A particle in a convex heptagon

The vertices are A(0, 0), B(3, 0), C(9, 5), D(6, 8), E(4, 8), F(1, 4) and G(0, 1). Bound the lowest eigenvalue λ of the continuum −∇² with hard walls.

Bounds are rounded outwards (lower ones down, upper ones up), and mean energies are rounded up. Gaps and errors come from the printed bounds.

Each side has a linear function d that vanishes on it, and a point's distance from it is d/|∇d|.

side | function | length | value at (5, 5) | length/distance
AB | d₁ = y | 3 | 5 | 3/5
BC | d₂ = 6y + 15 − 5x | √61 | 20 | 61/20
CD | d₃ = 14 − x − y | 3√2 | 4 | 3/2
DE | d₄ = 8 − y | 2 | 3 | 2/3
EF | d₅ = 4x + 8 − 3y | 5 | 13 | 25/13
FG | d₆ = 3x + 1 − y | √10 | 11 | 10/11
GA | d₇ = x | 1 | 5 | 1/5

The area is S = 41, the perimeter P = 26.215, and the last column adds up to Q = 8.8488. As 7d₂ + 9d₃ + 11d₅ = 319, the inradius is R ≤ 319/(7√61 + 9√2 + 55) ≤ 2.607. With j = 2.4048255… the first zero of J₀, the classical inequalities for convex regions give:

name | inequality | bound
Hersch | λ ≥ (π/2R)² | 0.3630
Makai | λ ≥ (πP/4S)² | 0.2521
Faber–Krahn | λ ≥ πj²/S | 0.4431
Pólya–Szegő | λ ≤ j²Q/2S | 0.6241
Pólya | λ ≤ (πP/2S)² | 1.009

Next, |∇ψ|² = (9/20)(∂xψ + ∂yψ)² + (2/35)(2∂xψ − 3∂yψ)² + (1/28)(3∂xψ − ∂yψ)². The longest chords in these directions are 7×(1, 1) (between A and (7, 7)), (43/28)×(2, −3) (between E and (99/14, 95/28)) and (29/15)×(3, −1) (between C and (16/5, 104/15)). On a chord t×v, the squared derivative along v costs at least π²/t², so λ ≥ π²(9/980 + 224/9245 + 225/23548) ≥ 0.4240.

Barta's bound is the infimum of −∇²φ/φ for a positive φ. With φ = d₂ d₃ d₅^0.8 d₆^0.1 d₇^0.6 that ratio is

4/d₅² + 0.9/d₆² + 0.24/d₇² + 2/(d₂d₃) + 60.8/(d₂d₅) + 4.2/(d₂d₆) + 6/(d₂d₇) + 1.6/(d₃d₅) + 0.4/(d₃d₆) + 1.2/(d₃d₇) − 2.4/(d₅d₆) − 3.84/(d₅d₇) − 0.36/(d₆d₇).

Exact Bernstein coefficients on 19 triangles show it to be at least 0.39. At (4.6, 5), where d = (5, 22, 4.4, 3, 11.4, 9.8, 4.6), it is 0.3911. This bound is below Faber–Krahn's.

Crouzeix–Raviart elements prove λ₂ ≥ 0.981, so Temple's bound is mean − variance/(0.981 − mean). The trial states are d₁d₂d₃d₄d₅d₆d₇ times a polynomial. The mean energy and variance below belong to the polynomial that is best for Temple, and Rayleigh's upper bound has its own.

degree | terms | mean | variance | Temple | Rayleigh | gap/Rayleigh | time
0 | 1 | 0.7872 | 0.405 | no bound | 0.7872 | – | 10 ms
1 | 3 | 0.64733 | 0.148456 | 0.2024 | 0.6261 | 68% | 10 ms
2 | 6 | 0.6314 | 0.12365 | 0.2777 | 0.5898 | 53% | 20 ms
4 | 15 | 0.6128 | 0.0945 | 0.3561 | 0.5684 | 37% | 20 ms
6 | 28 | 0.61427 | 0.06571 | 0.4350 | 0.5628 | 23% | 30 ms
8 | 45 | 0.6168 | 0.0530 | 0.4712 | 0.5609 | 16% | 40 ms

Lehmann–Goerisch with 926 quintic finite-element functions gives 0.5595453 ≤ λ ≤ 0.5595460. Measured from the latter, Temple's error at degree 8 is about 65 times Rayleigh's. At G, with 161.6°, ψ grows as r^1.11, but these polynomials as r².